Bottom of the lowest band, from local energies, in a rectangular lattice with plane group pg

A particle in the infinite continuum has H = −∇² + V, where

V = −C₁ + 1.5 C₂ − 0.8 C₃
C₁ = cos x
C₂ = sin x cos y
C₃ = sin 2y

The coordinates are the phases bᵢ·r of the cell's reciprocal basis, so ∇² = ∂x² + 0.5∂y², with energies in units of ħ²b₁²/2m. Reciprocal vectors G = (h, j) have integer entries, and |G|² = h² + 0.5j². Bound the least energy E₀, which is measured from V's mean.

Bounds are rounded outwards (lower ones down, upper ones up). Percentages come from the printed numbers.

Term by term V ≥ −(1×1 + 1.5×1 + 0.8×1) = −3.3, and subdividing the cell proves V ≥ v = −2.34. To improve on E₀ ≥ −2.34, write H = (∇ + ∇S)†·(∇ + ∇S) + ε, with S real and periodic. Here ε = V + ∇²S − |∇S|² is the local energy of exp(−S). The first term is nonnegative and annihilates exp(−S), so min ε ≤ E₀ ≤ max ε (Barta).

Build S from C₁, C₂ and C₃. Each symmetrized wave C below has −∇²C = tC, so its coefficient in ∇Cᵢ·∇Cⱼ is that in CᵢCⱼ times (tᵢ + tⱼ − t)/2.

wave | t | size at most
C₁ | 1 | 1
C₂ | 1.5 | 1
C₃ | 2 | 1
C₄ = sin x sin y | 1.5 | 1
C₅ = cos 2y | 2 | 1
C₆ = cos x sin 2y | 3 | 1
C₇ = cos 2x | 4 | 1
C₈ = sin 2x cos y | 4.5 | 1
C₉ = sin x sin 3y | 5.5 | 1
C₁₀ = cos 2x cos 2y | 6 | 1
C₁₁ = cos 4y | 8 | 1

C₁² = 1/2 + (1/2) C₇, so |∇C₁|² = 1/2 − (1/2) C₇
C₁C₂ = (1/2) C₈, so ∇C₁·∇C₂ = −(1/2) C₈
C₁C₃ = C₆, so ∇C₁·∇C₃ = 0
C₂² = 1/4 + (1/4) C₅ − (1/4) C₇ − (1/4) C₁₀, so |∇C₂|² = 3/8 + (1/8) C₅ + (1/8) C₇ + (3/8) C₁₀
C₂C₃ = (1/2) C₄ + (1/2) C₉, so ∇C₂·∇C₃ = (1/2) C₄ − (1/2) C₉
C₃² = 1/2 − (1/2) C₁₁, so |∇C₃|² = 1 + C₁₁

For S = s₁C₁ + s₂C₂ + s₃C₃, ε has mean −0.5 s₁² − 0.375 s₂² − s₃², and its terms include C₁ times −1 − s₁, C₂ times 1.5 − 1.5 s₂ and C₃ times −0.8 − 2 s₃.

The coefficients −1, 1 and −0.4 would make ∇²S cancel V. Tuned for a term-by-term estimate, S = −0.25 C₁ + 0.5 C₂ − 0.25 C₃ gives
ε = −0.1875 − 0.75 C₁ + 0.75 C₂ − 0.3 C₃ + 0.125 C₄ − 0.03125 C₅ − 0.125 C₈ − 0.125 C₉ − 0.09375 C₁₀ − 0.0625 C₁₁.
The waves add up to at most 2.3625 in size, so E₀ ≥ −2.550, which is no better than v.

Tuned for the true minimum, S = −0.43 C₁ + 0.52 C₂ − 0.28 C₃ gives
ε = −0.27225 − 0.57 C₁ + 0.72 C₂ − 0.24 C₃ + 0.1456 C₄ − 0.0338 C₅ + 0.05865 C₇ − 0.2236 C₈ − 0.1456 C₉ − 0.1014 C₁₀ − 0.0784 C₁₁.
At (π/2, π), ε ≈ −1.062, and subdivision proves −1.100 ≤ ε ≤ 1.05 everywhere.

Since min ε is concave in S, it can be maximized numerically, and then proved by subdivision. The listed waves join S in order of their terms' sizes in the last ε above. The shortfall is measured from the upper end of −0.7850 ≤ E₀ ≤ −0.7849, which Ritz's method and a Schur complement give in 451 fully symmetric functions (the ground state is positive, so it has that symmetry).

waves in S | rounded coefficients of C₁, C₂, C₃ | E₀ ≥ | relative shortfall | time
C₁, C₂ and C₃ | −0.43, 0.52, −0.28 | −1.099 | 40% | 36 ms
+ C₄, C₈ | −0.61, 0.65, −0.25 | −1.008 | 28% | 36 ms
+ C₉, C₁₀, C₁₁ | −0.62, 0.72, −0.34 | −0.914 | 16% | 44 ms
+ C₅, C₆, C₇ | −0.60, 0.73, −0.34 | −0.876 | 12% | 88 ms
+ 11 more from the previous row's ε | −0.65, 0.76, −0.37 | −0.829 | 5.6% | 0.2 s
+ 22 more from the previous row's ε | −0.67, 0.79, −0.38 | −0.811 | 3.3% | 0.5 s

Add one wave to C₁, C₂ and C₃ and optimize again, for six of the eight others. C₄ with a rounded coefficient of 0.034 gives E₀ ≥ −1.063 (removing 11% of the shortfall), C₇ with 0.013 gives −1.071 (8.9%), C₉ with −0.015 gives −1.060 (12%), C₁₀ with −0.016 gives −1.055 (14%) and C₁₁ with −0.021 gives −1.029 (22%). C₈ removes little or nothing.

Second-order perturbation theory gives −1²×(1/2)/1 − 1.5²×(1/4)/1.5 − 0.8²×(1/2)/2 ≈ −1.035, which is provably too low, by about 32% of |E₀|.